Stark shift of 2-cyclopentenone at 5 kV/cm

Treat 2-cyclopentenone (SMILES O=C1C=CCC1) as a rigid rotor with principal axes a, b and c, ignoring nuclear spin. Its calculated dipole (B3LYP/def2-SVPD) is 4.03 D along the a axis and 0.09 D along the b axis. With no angular momentum about the field, a state is a function of the field's direction n = (x, y, z) in the frame (a, b, c). In GHz, with its rounded rotational constants, a coupling of 0.5034 per D·kV/cm and L = −i n×∇ on the unit sphere,

H = 7.4 L_x² + 3.57 L_y² + 2.48 L_z² − 10.1x − 0.2y.

Bound its lowest eigenvalue E, and how well 5 kV/cm orients the dipole. All claims are about this model, not about experiment.

Bounds, including derived ones and any figure marked "at least", are rounded outwards (lower ones down, upper ones up), and the field term's minimum is rounded down. Gaps and percentages come from the printed bounds.

The field term alone gives E ≥ −10.1020. To use the kinetic energy, take Barta's bound E ≥ min Hψ/ψ with ψ = exp(k·n). The linear part of this local energy is (6.05k_x − 10.1)x + (9.88k_y − 0.2)y, when k_z = 0, and the rest is −7.4(n×k)_x² − 3.57(n×k)_y² − 2.48(n×k)_z². Cancelling the linear part, with k ≈ (1.67, 0.0202, 0), proves E ≥ −9.96. The better choice k = (0.96, 0, 0) has

Hψ/ψ ≈ −4.292x − 0.2y − 2.2856y² − 3.2901z².

Add 3.291(x² + y² + z² − 1), which is zero, and complete the squares:

3.291(x − 0.6521)² + 1.005(y − 0.09946)² + 0.000888z² − 4.7003.

Done in exact fractions, this gives E ≥ −4.701.

From above, k = (1.2, 0.02, 0) has |⟨n⟩| = coth 2|k| − 1/(2|k|) = 0.599976, with |k| = 1.20017, and energy (0.599976/1.20017)(3.025·1.2² + 4.94·0.02² − 10.1·1.2 − 0.2·0.02). Hence E ≤ −3.882.

For a convergent ladder, keep the spherical harmonics up to J, and within the rest replace the field term by its minimum, about −10.1020. That lowers H and leaves only shell J + 1 coupled; higher shells lie above 2.48(J + 2)(J + 3) − 10.1020. At J = 0 the coupled levels solve E = −10.1²/[3(−4.05 − E)] − 0.2²/[3(−0.22 − E)], the rest of shell 1 lies at 0.87, and the bound is the least of all these.

J | lower | Ritz (upper) | gap/|E| | time
0 | −8.2 | 0 | 209% | 5 ms
1 | −4.23 | −3.54 | 18% | 5 ms
2 | −3.920 | −3.903 | 0.43% | 5 ms
3 | −3.91498 | −3.91482 | 0.0041% | 7 ms
4 | −3.9149494 | −3.9149486 | 2.0×10⁻⁵% | 9 ms
5 | −3.9149493 | −3.9149492 | 2.6×10⁻⁶% | 9 ms

So the exponentials miss E by 20% from below and 0.84% from above, and the ladder passes them at J = 1 and J = 2. Second-order perturbation theory, −(10.1²/6.05 + 0.2²/9.88)/3 = −5.62, is too low by at least 1.7. Harmonic libration about the field, with quanta 7.079 and 8.495, gives half their sum less 10.1020, or −2.315, too high by at least 1.5. Taken alone, the dipole along a gives [−3.9142, −3.9141] and the dipole along b gives [−0.0013494, −0.0013493]; their sum is too low by at least 0.00050.

E is concave in the field, and its slope against the relative field is −√(10.1² + 0.2²)⟨cos⟩, for the angle between dipole and field. At 4.95 and 5.05 kV/cm it is at least −3.85406 and −3.97607, against at most −3.91494 midway. So (−3.85406 + 3.91494)/0.01 ≤ √(10.1² + 0.2²)⟨cos⟩ ≤ (−3.91494 + 3.97607)/0.01, and for 2-cyclopentenone ⟨cos⟩ lies in [0.6026, 0.6052]. The last Ritz state has ⟨n⟩ = (0.604, 0.008, 0), uncertified, for a dipole along (1, 0.02, 0). The next eigenvalue of this H, 6.05 above E without a field, lies in [7.620106, 7.620107] by the last row's matrices, which is 11.5350 to 11.5351 above it.

Gaps and ratios use the printed bounds unless stated. Intermediate decimals and uncertified values are each rounded from full precision. The comparisons with E use the table's best bounds, which are tighter than the worked exponentials'.